Free energy of the spin-1 Ising ferromagnet in a field on the square lattice

The infinite square lattice has a site at each integer (x,y). Bonds join sites that differ by (1,0) or (0,1). Each site has a spin σ = +1, 0 or −1. The Boltzmann weight has a factor (4/3)^(σᵢσⱼ) for each bond and (4/3)^σᵢ for each site. Z sums these weights on a box of N sites with free boundaries. Bound p = lim (ln Z)/N, which is −βf per site.

Bounds are rounded outwards (lower ones down, upper ones up). Gaps and percentages come from the printed numbers.

Give the states +, 0, − independent probabilities (12/19, 5/19, 2/19) on every site. By Gibbs–Bogoliubov, p is at least any state's entropy plus its mean log weight, here 0.87853 + 0.55402 ln(4/3) + (10/19) ln(4/3), so p ≥ 1.1893.

Order the sites by y, then x, and write the weight as a product of one factor W per site, which depends on that site and on a few earlier ones, its shield. Summing over the last site turns its W into a number R(shield), and so on backwards, so each site multiplies Z by between min R and max R. Moving a positive factor from some sites in one W to their translates in another leaves p unchanged, and can make R more even. Site 0 is the origin, and its shield is the first k of 1, 2, … = (−1,0), (0,−1), (1,−1), (2,−1), (3,−1), (−2,0), (4,−1), (−3,0).

With nothing moved, only the sites that interact with site 0 matter.
W = (4/3)^(σ₀ + σ₀σ₁ + σ₀σ₂), so R(++) = 2.370 + 1 + 0.422 = 3.792, R(+0) = R(0+) = 1.7778 + 1 + 0.5625 ≈ 3.340, R(0−) = R(−0) = 3 = 3.000, and otherwise R = 3.083.
Hence, rounding outwards, 3.000 ≤ e^p ≤ 3.793, and 1.098 ≤ p ≤ 1.334.

At k = 2, move factors from 1 to 0 and 2 to 0.
W = (4/3)^(σ₀ + σ₀σ₁ + σ₀σ₂) · (13/12)^(2σ₀ − σ₁ − σ₂), so R(++) = 2.3704 + 0.8521 + 0.3063 ≈ 3.529, R(+0) = R(0+) = 1.926 + 0.923 + 0.442 = 3.291, R(+−) = R(00) = R(−+) = 1.565 + 1 + 0.639 = 3.204, R(0−) = R(−0) = 1.2714 + 1.0833 + 0.9231 ≈ 3.278, R(−−) = 1.033 + 1.174 + 1.333 = 3.540.
Hence, rounding outwards, 3.203 ≤ e^p ≤ 3.540, and 1.164 ≤ p ≤ 1.265.

At k = 3, move factors from 1 to 0; 1,2 to 0,3; 2 to 0 and 3 to 0.
W = (4/3)^(σ₀ + σ₀σ₁ + σ₀σ₂) · (51/50)^(σ₀² − σ₁²) · (18/17)^(σ₀σ₃ − σ₁σ₂) · (25/23)^(2σ₀ − σ₁ − σ₂) · (65/64)^(σ₀ − σ₃). The 27 sums run from R(−0+) = 1.360 + 1.049 + 0.842 = 3.251 to R(−−−) = 0.9632 + 1.1111 + 1.3333 ≈ 3.408.
Hence, rounding outwards, 3.251 ≤ e^p ≤ 3.408, and 1.178 ≤ p ≤ 1.227.

Next, arbitrary moved factors are optimized for each side separately, the lower one by a local search. The upper bound is then the Markov entropy decomposition, which replaces the entropy per site by that of a site given its shield. Gaps are relative to Δ = p − 1.0986, the gain over uniformly random states, which is 0.112 at the midpoint of the best bounds.
k | shield states | p ≥ | p ≤ | gap/Δ | time
2 | 9 | 1.198 | 1.236 | 34% | 0.1 s
3 | 27 | 1.2085 | 1.2148 | 5.6% | 0.1 s
4 | 81 | 1.2100 | 1.2115 | 1.3% | 0.2 s
5 | 243 | 1.2102 | 1.2114 | 1.1% | 0.2 s
6 | 729 | 1.21054 | 1.21080 | 0.23% | 0.5 s
7 | 2,187 | 1.21058 | 1.21076 | 0.16% | 2 s
8 | 6,561 | 1.210632 | 1.210676 | 0.039% | 26 s

Adding (1,−1) at k = 3 divides the gap by 6.0, while adding (3,−1) at k = 5 removes 20% of it. The Bethe approximation, 1.21000, lies 0.56% of Δ below the best lower bound. At k = 5, the upper bound is 1.334 with nothing moved, 1.2359 with one-site factors, 1.2117 with pairs and 1.2114 with triples, as with all factors.

The local distribution that attains the k = 8 upper bound has, uncertified, ⟨σᵢσⱼ⟩ = 0.303 and ⟨σᵢ⟩ = 0.464, against 0.277 and 0.526 in the product state. With the weight (4/3)^(σᵢ) changed to w^(σᵢ), the bounds on p are these.
w | product state ≥ | k = 5 ≥ | k = 5 ≤
11/10 | 1.110 | 1.1453 | 1.1480
6/5 | 1.139 | 1.1678 | 1.1698
5/4 | 1.157 | 1.1825 | 1.1842
4/3 | 1.189 | 1.2102 | 1.2114
3/2 | 1.257 | 1.27235 | 1.27290
5/3 | 1.326 | 1.33771 | 1.33800
5/2 | 1.638 | 1.641772 | 1.641797